The anatomy of a DQG certificate for the beryllium hydride dimer (Be₂H₄), (8e, 10o)

The model geometry is planar D2h, with these bond lengths in Å: Be1–H1, Be1–H2, Be2–H1, Be2–H2 1.50; Be1–H3, Be2–H4 1.34. Angle: Be2–H1–Be1 86°. H is the Coulomb Hamiltonian of 8 electrons in the 10 natural orbitals of a ¹Ag CASSCF/def2-SVP solution, with 2 inner orbitals (1 ag, 1 b₁u) kept full. This finite model is defined by its integrals in double precision, and its lower bounds say nothing about the continuum.

Orbitals (D2h labels; main atomic weights; outer means beyond the valence shells):
1 (ag): σ(Be1–H3, Be2–H4); H3/H4 1s 71%, Be 2s 19%
2 (b₁u): σ(Be1–H3, Be2–H4); H3/H4 1s 67%, Be 2s 26%
3 (ag): σ(Be–H); H1/H2 1s 58%, Be 2s 26%
4 (b₂u): σ(Be–H); H1/H2 1s 86%, Be 2p 13%
5 (ag): σ*(Be–H); H1/H2 1s 40%, Be 2s 30%
6 (b₃g): nonbonding; Be 2p 81%, non-valence 19%
7 (b₁u): nonbonding; Be 2s 48%, Be 2p 31%, non-valence 13%
8 (b₂u): σ*(Be–H); Be 2p 81%, H1/H2 1s 12%
9 (b₂g), 10 (b₃u): partly outer H3/H4 p

The determinant Φ with occupations |2222000000⟩ lies at −31.5392 hartree. E is H's lowest singlet eigenvalue, in millihartree (mEh) from there, and −E will be called the correlation energy. Which spin and symmetry blocks of the D, Q and G conditions carry the lower bound, and which squares hold its slack?

Energy bounds are rounded outwards (lower ones down, upper ones up). The gaps and percentages that follow come from the printed numbers, except the channels' shares in Φ and Ψ, which are rounded to add up to 100%.

⟨H⟩ is linear in the one- and two-electron density matrices (the moments), so its minimum under conditions that every state obeys is a lower bound, here certified in interval arithmetic. The minimizing moments are called the optimum. With annihilators a, occupations n = a†a and their total N, ⟨B†B⟩ ≥ 0 for any linear combination B of monomials aa (D), a†a† (Q) or a†a (G). For aaa (T1) or a†aa (T2), the three-electron terms cancel in ⟨B†B + BB†⟩ ≥ 0. T2′ is ⟨B†B + CC†⟩ ≥ 0, where C is of type a†aa and B adds single annihilators to it. The moments are spin-invariant, and obey the sum rules ⟨X(N − 8)⟩ = ⟨XS_z⟩ = 0 for X = 1 or a†a. So the 8 electrons form 10 singlet and 18 triplet pairs, and the 12 holes 21 and 45. The singlet operators are P(p,q) = (a_p↑a_q↓ + a_q↑a_p↓)/√2, P(p,p) = a_p↑a_p↓ and C(p,q) = (a†_p↑a_q↑ + a†_p↓a_q↓)/√2, and the triplets are represented by R(p,q) = a_p↑a_q↑ and M(p,q) = a†_p↑a_q↓. Each condition thus splits into a singlet and a triplet channel, which are matrices with a row for each operator.

Full CI (1,872 ¹Ag functions) gives a state Ψ with the leading weights |2222000000⟩ 0.967, |2211011000⟩ 0.0059, |2211100100⟩ 0.0058, |2220200000⟩ 0.0038, |2220020000⟩ 0.0032, |1122000011⟩ 0.0024 and occupations 1.994, 1.994, 1.978, 1.968, 0.018, 0.015, 0.012, 0.011, 0.005, 0.005. Ψ proves E ≤ −51.6171 and is numerically exact, so a lower bound's gap to that is its own slack. DQG gives E ≥ −57.49 in 0.2 s, a gap of 5.8729 mEh, or 11% of the correlation energy.

The multipliers found write H − L = Σ w B†B, with L the bound and w ≥ 0 in mEh, up to the sum rules and the spin average. So in Φ the squares add up to −L = 57.49 mEh. These are the largest, with the leading terms of each normalized B (all such details are uncertified).
block | terms of B that annihilate Φ | its other terms | w | ⟨B†B⟩ in Φ | product
G singlet B₁u | 0.59 C(3,7) − 0.56 C(4,6) − 0.27 C(1,2) + … | −0.07 C(6,4) + 0.06 C(7,3) + … | 858 | 0.0091 | 7.81
D singlet Ag | 0.69 P(5,5) + 0.46 P(8,8) + 0.41 P(7,7) + … | 0.09 P(4,4) + 0.08 P(3,3) + … | 332 | 0.016 | 5.31
Q singlet Ag | 0.67 P†(3,3) + 0.67 P†(4,4) − 0.21 P†(1,1) + … | 0.08 P†(5,5) + 0.05 P†(6,6) + 0.04 P†(7,7) + 0.04 P†(8,8) + … | 384 | 0.013 | 4.99
G singlet B₂u | 0.54 C(4,5) + 0.39 C(3,4) − 0.36 C(5,8) + … | 0.06 C(5,4) − 0.04 C(8,3) − 0.02 C(6,2) − 0.01 C(8,1) | 875 | 0.0058 | 5.08
That is 40% of the sum.

In Ψ they add up to the gap, and the bound would be exact if every B annihilated Ψ. These are the largest there.
block | terms of B that annihilate Φ | its other terms | w | ⟨B†B⟩ in Ψ | product
G singlet B₁u | 0.59 C(3,7) − 0.56 C(4,6) − 0.27 C(1,2) + … | −0.07 C(6,4) + 0.06 C(7,3) + … | 858 | 0.00055 | 0.472
G singlet B₂u | 0.54 C(4,5) + 0.39 C(3,4) − 0.36 C(5,8) + … | 0.06 C(5,4) − 0.04 C(8,3) − 0.02 C(6,2) − 0.01 C(8,1) | 875 | 0.00041 | 0.359
G singlet B₁u | 0.47 C(3,7) + 0.39 C(1,2) − 0.39 C(9,10) + … | −0.04 C(6,4) + 0.04 C(7,3) | 287 | 0.0012 | 0.344
G singlet Ag | 0.48 C(3,5) − 0.35 C(5,5) − 0.28 C(7,7) + … | −0.38 C(3,3) + 0.30 C(1,1) + 0.28 C(2,2) − 0.20 C(4,4) + … | 261 | 0.0012 | 0.313
That is 25% of the sum.

Each channel's share of those two sums, over all its squares before rounding, and the bound without it:
channel | rows | in Φ | in Ψ | E ≥ without it | factor on the gap
D singlet | 55 | 23% | 9% | −62.62 | ×1.87
D triplet | 45 | < 1% | 11% | −58.27 | ×1.13
Q singlet | 55 | 24% | 13% | −60.02 | ×1.43
Q triplet | 45 | < 1% | < 1% | −57.49 | ×1.00
G singlet | 100 | 43% | 46% | −107.3 | ×9.48
G triplet | 100 | 10% | 21% | −64.24 | ×2.15

Without the G singlet, the optimum violates G, for example on orbitals 3, 4 [σ(Be–H)] and 6, 7 [nonbonding]. Take B₁ = a†₇↓a₃↓, B₂ = a†₆↑a₄↑ and B₃ = a†₃↑a₇↑.
rounded mean of | Ψ | optimum
B₁†B₁ = n₃↓(1−n₇↓) = n₃↓ − n₃↓n₇↓ | 0.987 | 0.970
B₂†B₂ = n₄↑(1−n₆↑) = n₄↑ − n₄↑n₆↑ | 0.982 | 0.967
B₃†B₃ = (1−n₃↑)n₇↑ = n₇↑ − n₃↑n₇↑ | 0.004 | 0.020
B₁†B₂ = a†₃↓a₇↓a†₆↑a₄↑ = −a†₃↓a†₆↑a₇↓a₄↑ | −0.001 | 0.000
B₁†B₃ = a†₃↓a₇↓a†₃↑a₇↑ = a†₃↑a†₃↓a₇↓a₇↑ | −0.040 | −0.127
B₂†B₃ = a†₄↑a₆↑a†₃↑a₇↑ = −a†₃↑a†₄↑a₇↑a₆↑ | 0.015 | 0.131
For B = B₁ − B₂ + 6B₃, the last column gives ⟨B†B⟩ = 0.970 + 0.967 + 36×0.020 − 2×0.000 − 12×0.127 − 12×0.131 = −0.439, against 1.455 in Ψ.

Without the G triplet, the optimum violates G, for example on orbitals 3, 4 [σ(Be–H)]. Take B₁ = a†₄↑a₃↓ and B₂ = a†₃↑a₄↓.
rounded mean of | Ψ | optimum
B₁†B₁ = n₃↓(1−n₄↑) = n₃↓ − n₃↓n₄↑ | 0.010 | 0.005
B₂†B₂ = (1−n₃↑)n₄↓ = n₄↓ − n₃↑n₄↓ | 0.005 | −0.002
B₁†B₂ = a†₃↓a₄↑a†₃↑a₄↓ = −a†₃↑a†₃↓a₄↓a₄↑ | −0.006 | −0.007
The last column's −0.002 for B₂ is already impossible, and the cross term makes it worse. For B = B₁ + B₂, ⟨B†B⟩ = 0.005 − 0.002 − 2×0.007 = −0.011, against 0.003 in Ψ.

Without the D singlet, the optimum violates D, for example on orbitals 3 [σ(Be–H)], 5 [σ*(Be–H)] and 7 [nonbonding]. Take B₁ = a₃↓a₃↑, B₂ = a₅↓a₅↑ and B₃ = a₇↓a₇↑.
rounded mean of | Ψ | optimum
B₁†B₁ = n₃↑n₃↓ | 0.983 | 0.983
B₂†B₂ = n₅↑n₅↓ | 0.006 | 0.008
B₃†B₃ = n₇↑n₇↓ | 0.003 | 0.003
B₁†B₂ = a†₃↑a†₃↓a₅↓a₅↑ | −0.045 | −0.071
B₁†B₃ = a†₃↑a†₃↓a₇↓a₇↑ | −0.040 | −0.062
B₂†B₃ = a†₅↑a†₅↓a₇↓a₇↑ | 0.004 | −0.005
For B = B₁ + 5B₂ + 6B₃, the last column gives ⟨B†B⟩ = 0.983 + 25×0.008 + 36×0.003 − 10×0.071 − 12×0.062 − 60×0.005 = −0.463, against 0.551 in Ψ.

Without the Q singlet, the optimum violates Q, for example on orbitals 1, 2 [σ(Be1–H3, Be2–H4)] and 9 [partly outer H3/H4 p]. Take B₁ = a†₉↑a†₉↓, B₂ = a†₂↑a†₂↓ and B₃ = a†₁↑a†₁↓.
rounded mean of | Ψ | optimum
B₁†B₁ = (1−n₉↑)(1−n₉↓) = 1 − n₉↑ − n₉↓ + n₉↑n₉↓ | 0.99621 | 0.99696
B₂†B₂ = (1−n₂↑)(1−n₂↓) = 1 − n₂↑ − n₂↓ + n₂↑n₂↓ | 0.00136 | 0.00438
B₃†B₃ = (1−n₁↑)(1−n₁↓) = 1 − n₁↑ − n₁↓ + n₁↑n₁↓ | 0.00132 | 0.00410
B₁†B₂ = a₉↓a₉↑a†₂↑a†₂↓ = a†₂↑a†₂↓a₉↓a₉↑ | −0.02607 | −0.02900
B₁†B₃ = a₉↓a₉↑a†₁↑a†₁↓ = a†₁↑a†₁↓a₉↓a₉↑ | −0.02540 | −0.02758
B₂†B₃ = a₂↓a₂↑a†₁↑a†₁↓ = a†₁↑a†₁↓a₂↓a₂↑ | 0.00133 | −0.00284
For B = B₁ + 15B₂ + 15B₃, the last column gives ⟨B†B⟩ = 0.99696 + 225×0.00438 + 225×0.00410 − 30×0.02900 − 30×0.02758 − 450×0.00284 = −0.07044, against 0.65361 in Ψ.

Without the D triplet, the optimum violates D, for example on orbitals 3, 4 [σ(Be–H)] and 5, 8 [σ*(Be–H)]. Take B₁ = a₅↑a₃↑ and B₂ = a₈↑a₄↑.
rounded mean of | Ψ | optimum
B₁†B₁ = n₃↑n₅↑ | 0.0056 | 0.0039
B₂†B₂ = n₄↑n₈↑ | 0.0025 | 0.0014
B₁†B₂ = a†₃↑a†₅↑a₈↑a₄↑ | 0.0036 | 0.0034
In the last column the cross term's size exceeds the Cauchy–Schwarz limit √(0.0039×0.0014) = 0.0023. For B = B₁ − B₂, ⟨B†B⟩ = 0.0039 + 0.0014 − 2×0.0034 = −0.0015, against 0.0009 in Ψ.

Dropping a single symmetry block of G gives these lower bounds, and factors on the gap.
symmetry | rows | singlet | triplet
Ag | 20 | −61.35 (×1.66) | −60.41 (×1.50)
B₁g | 6 | −57.49 (×1.00) | −57.49 (×1.00)
B₂g | 10 | −57.78 (×1.05) | −57.50 (×1.00)
B₃g | 14 | −62.34 (×1.83) | −57.59 (×1.02)
Au | 6 | −57.49 (×1.00) | −57.49 (×1.00)
B₁u | 18 | −84.7 (×5.63) | −58.17 (×1.12)
B₂u | 16 | −72.0 (×3.47) | −59.13 (×1.28)
B₃u | 10 | −58.44 (×1.16) | −57.50 (×1.00)

Adding three-index channels to DQG, one at a time:
added | rows | E ≥ | gap closed | seconds
T1 doublet | 330 | −54.01 | 59% | 0.3
T1 quartet | 120 | −56.35 | 19% | 0.2
T2′ doublet | 1010 | −51.6805 | 99% | 2.1
T2′ quartet | 450 | −53.63 | 66% | 0.5
all four | 1910 | −51.6792 | 99% | 3.0